Stretching zero-point energy of FSeBr

Consider the 2 bonds of FSeBr, leaving out all other motion: 1 is Se–F (1.764 Å, a = 1.83 Å⁻¹); 2 is Se–Br (2.319 Å, a = 1.44 Å⁻¹). With Δrᵢ a bond's extension and aᵢ its Morse parameter, let xᵢ = aᵢΔrᵢ ∈ ℝ, pᵢ = −i∂/∂xᵢ and yᵢ = 1 − exp(−xᵢ). Wilson's kinetic matrix and B3LYP/def2-TZVPP force constants, rounded and without couplings under 0.4%, give symmetric matrices g and f. In cm⁻¹, H = p·gp + y·fy, with

p·gp = 3.68p₁² + 0.88p₂² − 0.19p₁p₂,
y·fy = 28700y₁² + 25600y₂² + 5000y₁y₂.

Bound its lowest eigenvalue E. All claims are about this model, not about experiment.

Bounds, including any figure marked "at least" or "at most", are rounded outwards (lower ones down, upper ones up); within lower bounds, ε and d·η/2 are rounded up, and the bonds' energies down. The percentages below come from the printed numbers.

Uncoupled, each bond would be a Morse oscillator with energy √(gᵢᵢfᵢᵢ) − gᵢᵢ/4, in all 324.066 + 149.873 = 473.939. Since |2gᵢⱼpᵢpⱼ| ≤ ε(gᵢᵢpᵢ² + gⱼⱼpⱼ²) for ε = |gᵢⱼ|/√(gᵢᵢgⱼⱼ), and likewise for f, paying for the cross terms leaves the shares (0.947, 0.947) of the gᵢᵢ and (0.907, 0.907) of the fᵢᵢ. So E ≥ 300.32 + 138.89 = 439.21, and with one quantum in bond 2 the next level is at least 715.75.

Completing a square with any vector field F(x) gives p·gp ≥ div F − F·g⁻¹F. Take F = N(y − η) for a matrix N with diagonal d, so that div F = Σdᵢ(1 − yᵢ), and put η = f⁻¹d/2. What remains is a quadratic form, and

E ≥ tr N − d·η/2 whenever f − Nᵀg⁻¹N ⪰ 0.

For N = diag(319.7, 145.3) that matrix has the pivots 848, 27.6, and E ≥ 465 − 1.03. The choice N = √(gf) makes the matrix vanish. Its trace is half the sum of the harmonic frequencies 298.9, 649.1, which before their rounding is at least 473.9981. It has d = (324.64, 149.35) and η = (0.00545, 0.00239), whose unrounded values give d·η/2 ≤ 1.0625. A rounded version that passes the test exactly is N = [324.64, 14.28; −1.11, 149.35], which gives 472.9275.

From above, take the product of exp(−bᵢ(1 − mᵢ)xᵢ + bᵢyᵢ), with b = (88.31, 170.6) and means ⟨y⟩ = m = (0.00545, 0.0024). Its energy is 236.49 (kinetic) + 236.46 (variances) + 1.07 (m·fm). Ritz's method multiplies it by polynomials in y. Each distance below is to the best opposite bound, 472.937072 or 472.937076, relative to the anharmonic correction 1.0625.

method | bound | distance | time
N diagonal | ≥ 463.97 | 844% | 20 ms
N full (4 entries) | ≥ 472.9356 | 0.14% | 1 ms
degree 0 (1 function) | ≤ 474.1 | 109% | 9 ms
degree 2 (6 functions) | ≤ 472.9437 | 0.62% | 10 ms
degree 4 (15 functions) | ≤ 472.937122 | 0.0047% | 9 ms
degree 6 (28 functions) | ≤ 472.937076 | 0.00038% | 10 ms

Temple's inequality, with the variance 0.0006154 at degree 6 and the next level's bound 715.75, gives E ≥ 472.937072. That beats the full N. So 472.937072 ≤ E ≤ 472.937076 for FSeBr, and the uncoupled value is too high by at least 1.0.

Relative to the diagonal, bonds 1 and 2 are coupled by −0.053 in g and 0.092 in f, and their y's have correlation −0.067 in the Ritz state. Ignoring it costs at most 9.0 from below (N diagonal) and at most 1.2 from above (a product).

Gaps and ratios use the printed bounds unless stated. Intermediate decimals and uncertified values are each rounded from full precision. The final lower bound is from Temple's inequality. The rounded N that is printed proves less.